The best shape of cluster for the extended Hubbard model on the Union Jack lattice at n = 1

Spin-½ electrons move on an infinite two-dimensional lattice with sites A and B in each cell. Each cell's bonds, with the far end's cell offset in brackets, are of two types:
  α (half-diagonals): A–B, B–A(1,0), B–A(0,1), B–A(1,1), with t = 1, V = −0.5
  β (sides): A–A(1,0), A–A(0,1), with t = 0.5, V = −0.25
Coordination numbers are 8 for A, and 4 for B.

  H = Σ_bonds [−t T_ij + V q_i q_j] + Σ_sites (U/2) q_i²,

with T_ij = Σ_σ (c†_iσ c_jσ + h.c.) and q_i = n_i − 1. Here U = 6. There is n = 1 electron per site, and e is the ground-state energy per site.

Which of these clusters of six sites gives the highest lower bound on e? Sites are named by position, so B10 is site B of cell (1,0).
  (a) A00 A01 B02 A11 A12 A22
  (b) A00 A01 B01 A10 A20 A21
  (c) A00 A01 B01 A12 B21 A22
  (d) A00 B00 A02 A11 A12 B12
  (e) A00 B00 A01 B02 A11 A12
  (f) B00 A01 B01 B10 A11 B11
  (g) A00 B00 A01 B01 A02 A11
  (h) B00 A01 B01 A10 B10 A11
  (i) A00 B00 A01 B01 A10 A11

Bounds are rounded outwards (lower ones down, upper ones up). Gaps come from the printed numbers.

Averaging a ground state over the lattice's symmetries keeps its energy and gives equivalent terms equal means. So if a cluster operator h has the same total coefficient, for each type of term, as one cell of H − μ Σ q_i, then 2e = ⟨h⟩, which is at least the lowest level λ of h over all sectors of particle number and Sᶻ. Each bound has its own best μ, and a cluster's means refer to a mixture of the lowest states of h with the right density. A cell has four α bonds and two β bonds, so with the sites numbered as listed, equal weights are:
cluster | bonds | shape | weight of a bond (α, β) | of a site (A, B)
(a) | α 35, β 12 24 45 56 | tree | 4, 1/2 | 1/5, 1
(b) | α 23, β 12 14 45 56 | path | 4, 1/2 | 1/5, 1
(c) | α 23 34 56, β 12 46 | path | 4/3, 1 | 1/4, 1/2
(d) | α 12 24 56, β 35 45 | tree | 4/3, 1 | 1/4, 1/2
(e) | α 12 23 25 46, β 13 35 56 | two triangles, two dangling sites | 1, 2/3 | 1/4, 1/2
(f) | α 12 15 23 35 45 56, β 25 | two triangles, two dangling sites | 2/3, 2 | 1/2, 1/4
(g) | α 12 23 26 34 45 46, β 13 35 36 | four triangles | 2/3, 2/3 | 1/4, 1/2
(h) | α 12 14 16 23 36 45 56, β 26 46 | four triangles | 4/7, 1 | 1/3, 1/3
(i) | α 12 23 25 26 34 46, β 13 15 36 56 | five triangles | 2/3, 1/2 | 1/4, 1/2

Upper bounds come from trial states. Uncorrelated sites, filled at random so as to minimize just the on-site terms, have energy 0. A Hartree–Fock state (local spins up to 0.42, hardly any net spin) gives e ≤ −0.5668. Separate strips holding 7/9 of the bonds, in matrix-product states of bond dimension 120, give e ≤ −0.5516. A gap is the distance from a lower bound to −0.5668, relative to the energy 0.5668 gained over the uncorrelated sites.

Each bound is at its best μ. N lists the particle numbers in one optimal mixture, with uncertified probabilities.
cluster | equal weights | optimized weights | gap | N | seconds
(a) | −2.9795 | −2.5330 | 347% | 3 (0.067), 4 (0.006), 5 (0.189), 6 (0.480), 7 (0.187), 9 (0.070), others (0.001) | 1
(b) | −3.0447 | −2.5894 | 357% | 3 (0.014), 4 (0.096), 5 (0.132), 6 (0.452), 7 (0.235), 8 (0.057), 9 (0.010), others (0.004) | 0.7
(c) | −2.2322 | −1.9564 | 245% | 6 | 1
(d) | −2.1142 | −1.9023 | 236% | 5 (0.103), 6 (0.794), 7 (0.103) | 0.7
(e) | −1.6192 | −1.2520 | 121% | 4 (0.007), 5 (0.076), 6 (0.820), 7 (0.097) | 2
(f) | −1.1935 | −1.0515 | 86% | 6 (0.95), 7 (0.05) | 0.5
(g) | −1.1582 | −1.0312 | 82% | 6 | 0.7
(h) | −1.1222 | −1.0139 | 79% | 6 | 0.6
(i) | −1.1300 | −0.9627 | 70% | 5 (0.02), 6 (0.94), 7 (0.04) | 0.5

Cluster (i) is best after optimization, while with equal weights (h) is best. Here a cluster with more bonds always gives the better optimized bound. Reweighting helps (b) most, by 0.4553.

The weights of (b), at μ = 0, round to
  h = −4 T_23 − T_12 + 3 q_2² + 3 q_3² − 2 q_2 q_3 − 0.5 q_1 q_2.
With 0, 1, 2, … electrons the lowest levels are about 3.50, −1.35, −5.181, −5.181, −5.181, −5.181, −5.181, −5.181, −5.181, −5.181, −5.181, −1.35, 3.50. The proved minimum gives e ≥ −5.1811/2 ≥ −2.5906. A separate certificate, not shown, has less rounded coefficients, and its own minimum over all particle numbers gives −2.5894.

The weights of (h), at μ = 0.63, round to
  h = −1.21(T_12 + T_14)/2 − 1.07 T_16 − 0.85(T_23 + T_45)/2 − 0.87(T_36 + T_56)/2 − (T_26 + T_46)/2 + 1.38(q_2² + q_4²)/2 + 1.62 q_6² + 1.8 q_1² + 1.2(q_3² + q_5²)/2 − 0.51(q_1 q_2 + q_1 q_4)/2 − 0.58 q_1 q_6 − 0.67(q_2 q_3 + q_4 q_5)/2 − 0.24(q_3 q_6 + q_5 q_6)/2 − 0.5(q_2 q_6 + q_4 q_6)/2 − 0.26(q_2 + q_4)/2 − 0.37 q_6 − 0.47 q_1 − 0.16(q_3 + q_5)/2.
The levels are about 4.76, 2.13, −0.12, −0.84, −1.49, −1.979, −2.029, −1.83, −1.43, −0.85, −0.14, 0.88, 2.24. The proved minimum gives e ≥ −2.0291/2 ≥ −1.0146. A separate certificate with less rounded coefficients gives −1.0139.

For (i), at μ = 0.58, h is the sum over rows of the coefficient times the average of the operators.
operators | equal share | mean at equal shares (uncertified) | optimized coefficient, rounded
T_ij on α bonds, total −4:
  T_12, T_25 | 1/3 | 1.06 | −1.23
  T_23, T_26 | 1/3 | 0.54 | −1.87
  T_34, T_46 | 1/3 | 1.06 | −0.9
T_ij on β bonds, total −1:
  T_13, T_56 | 1/2 | 0.75 | −0.26
  T_15 | 1/4 | −0.03 | −0.22
  T_36 | 1/4 | 0.04 | −0.52
q_i² on A, total 3:
  q_1², q_5² | 1/2 | 0.22 | 0.78
  q_3², q_6² | 1/2 | 0.25 | 2.22
q_i² on B, total 3:
  q_2² | 1/2 | 0.28 | 2.71
  q_4² | 1/2 | 0.23 | 0.29
q_i q_j on α bonds, total −2:
  q_1 q_2, q_2 q_5 | 1/3 | −0.10 | −0.34
  q_2 q_3, q_2 q_6 | 1/3 | −0.04 | −0.66
  q_3 q_4, q_4 q_6 | 1/3 | −0.09 | −1
q_i q_j on β bonds, total −0.5:
  q_1 q_3, q_5 q_6 | 1/2 | −0.05 | 0.05
  q_1 q_5 | 1/4 | −0.03 | −0.3
  q_3 q_6 | 1/4 | −0.05 | −0.25
q_i on A, total −0.58:
  q_1, q_5 | 1/2 | −0.01 | −0.25
  q_3, q_6 | 1/2 | 0.01 | −0.33
q_i on B, total −0.58:
  q_2 | 1/2 | −0.03 | −0.37
  q_4 | 1/2 | 0.03 | −0.21
The levels are about 4.66, 1.51, −0.61, −1.18, −1.75, −1.926, −1.927, −1.926, −1.81, −1.50, −0.77, 0.11, 2.34. The proved minimum gives e ≥ −1.9270/2 = −0.9635. A separate certificate with less rounded coefficients gives −0.9627. Equal weights let ⟨T_13⟩ exceed ⟨T_15⟩ by 0.78, and the optimum brings both to about 0.24.

The gap 0.3959 of (i) splits among the terms of H by the difference of their uncertified means:
term | coefficient per site | mean in the bound | in the best trial state | part of the gap
T_ij on α bonds | −2 | 0.795 | 0.513 | 0.564
T_ij on β bonds | −0.5 | 0.239 | 0.036 | 0.102
q_i² on A | 1.5 | 0.210 | 0.148 | −0.093
q_i² on B | 1.5 | 0.245 | 0.148 | −0.146
q_i q_j on α bonds | −1 | −0.057 | −0.033 | −0.024
q_i q_j on β bonds | −0.25 | −0.030 | −0.002 | −0.007

Two shapes can share H, each adding its own λ. Pairing (i) with (f) gives −0.9624, and pairing it with (a), (b), (c), (d), (e), (g) or (h) gains nothing at this precision.

Result: −0.9624 ≤ e ≤ −0.5668, a gap of 70%. The lower bound comes from pairing (i) with (f), by a separate certificate that is not shown.

With U and V set to zero, the optimized bounds become (a) −4.0621, (b) −4.1232, (c) −3.3723, (d) −3.2613, (e) −2.4153, (f) −2.2361, (g) −2.2841, (h) −2.3177 and (i) −2.1553, so the lead is unchanged.